⁹⁶Ag in the p1/2–g9/2 shell model with a quadrupole force, spin 0

⁹⁶Ag is modelled as nine protons and eleven neutrons outside an inert ⁷⁶Sr core, in the finite basis of the orbits 1p1/2 and 0g9/2 at ε = 0 and 0.9 MeV. They interact only through the force −0.05 MeV·(r₁r₂/b²)² P₂(cos θ₁₂) between distinct nucleons, for oscillator orbitals of length b. Bound E, the lowest of the 5 levels with spin I = 0 and either parity.

After allowing for any numerical error, bounds are rounded outwards (lower ones down, upper ones up). Gaps come from the printed numbers.

Diagonal elements of the interaction V, in MeV:
p1/2–p1/2, J = 0, 1: 0, 0
p1/2–g9/2, J = 4, 5: 0, 0 (T = 0) and 0, 0 (T = 1)
g9/2–g9/2, J = 0…9: −0.367, −0.322, −0.239, −0.128, −0.006, 0.106, 0.178, 0.178, 0.067, −0.200
Between J = 0 pairs in p1/2, g9/2, V ≈ [0, 0; 0, −0.367].

Average over all determinants of protons (p1/2)² (g9/2)⁷, neutrons (p1/2)² (g9/2)⁹. Pair counts times means of the unrounded V, isospin 0 then 1, are 34.65·(−0.0333) + 85.35·0.0407 for g9/2–g9/2, with a mean of 0 for the other 70 pairs. With Σε = 14.4, this centroid, taken without regard to spin, is 16.72.

H is the sum over 190 pairs of V + (ε₁ + ε₂)/19, whose lowest eigenvalues, with their (J, T), are at least −0.272 (0⁺, 1), −0.228 (1⁺, 0), −0.145 (2⁺, 1), −0.106 (9⁺, 0), −0.034 (3⁺, 0), −0.001 (0⁺, 1), −0.001 (1⁺, 0), 0.047 (4⁻, 0) and 0.047 (4⁻, 1). So E ≥ 190·(−0.272) ≥ −51.68. By Yang's bound one pair state holds at most 20·6/(2·24) = 5/2 pairs, so filling the multiplets gives E ≥ (15/2)·(−0.272) + (15/2)·(−0.228) + (75/2)·(−0.145) + (95/2)·(−0.106) + (35/2)·(−0.034) + (15/2)·(−0.001) + (15/2)·(−0.001) + (45/2)·0.047 + 35·0.047 ≥ −12.13.

Minimizing ⟨H⟩ over two-body density matrices that obey necessary conditions gives a lower bound. Coupled to good angular momentum, the matrix has 18 entries, with ⟨I²⟩ = 0 and ⟨T²⟩ ≥ 2. D, Q and G require ⟨O†O⟩ ≥ 0 for O = aa, a†a† and a†a, and T1 and T2 require ⟨O†O + OO†⟩ ≥ 0 for a†a†a† and a†a†a, in blocks labelled by the rank, parity and isospin of O. Where a row's optimum clearly violates a block not yet imposed, one is named. The last row gives up isospin averaging, to fix exactly Z = 9 valence protons.
conditions | blocks, largest size | E ≥ | gap | violated eigenvalue | time
D | 14, 2 | −18.45 | 6413% | G(1⁺, 0): −42 | 9 ms
DQ | 28, 2 | 14.84 | 248% | G(7⁺, 0): −0.18 | 20 ms
DG | 38, 2 | 13.64 | 470% | Q(7⁺, 0): −0.19 | 30 ms
DQG | 52, 2 | 15.23 | 176% | T2(9/2⁺, 1/2): −0.047 | 20 ms
+T1 | 93, 5 | 15.23 | 176% | T2(9/2⁺, 1/2): −0.047 | 40 ms
+T2 | 140, 16 | 15.37 | 150% | – | 0.1 s
+sharp Z | 156, 32 | 15.71 | 87% | – | 0.3 s
From above, diagonalization in the better parity sector (116 states, 0.3 s) gives 16.18. So 15.71 ≤ E ≤ 16.18 MeV, with the lower bound from the +sharp Z row, whose own certificate isn't printed. Gaps to that upper bound are shares of 0.54 MeV, the trial state's gain below the centroid.

In the trial state, the DQG certificate's squares make up its gap of 0.95 MeV (T² 72%, Q 25%, G 3%). Of its 24 G blocks, these matter most. Listed, from unrounded values, are the lowest eigenvalue at the DQ optimum, the MeV lost if the block is dropped, and its squares' value in the trial state.
block | eigenvalue | loss | value
(9⁺, 0) | −0.18 | 0.029 | 0.02
(3⁺, 0) | −0.13 | 0.022 | 0.01

The orbits' occupations (uncertified), and the number of pairs in the fullest J = 0 isotriplet:
optimum | p1/2 | g9/2 | pairs
DQ | 4.00 | 16.00 | 5.55
DQG | 4.00 | 16.00 | 3.00
+T1 | 4.00 | 16.00 | 3.00
+T2 | 4.00 | 16.00 | 3.17
diagonalization | 4.00 | 16.00 | 3.30

With ⟨H⟩ ≤ 16.18 added, the last rung proves that the lowest state has, on average, 3.67 to 4.00 nucleons in p1/2 and 15.99 to 16.33 in g9/2.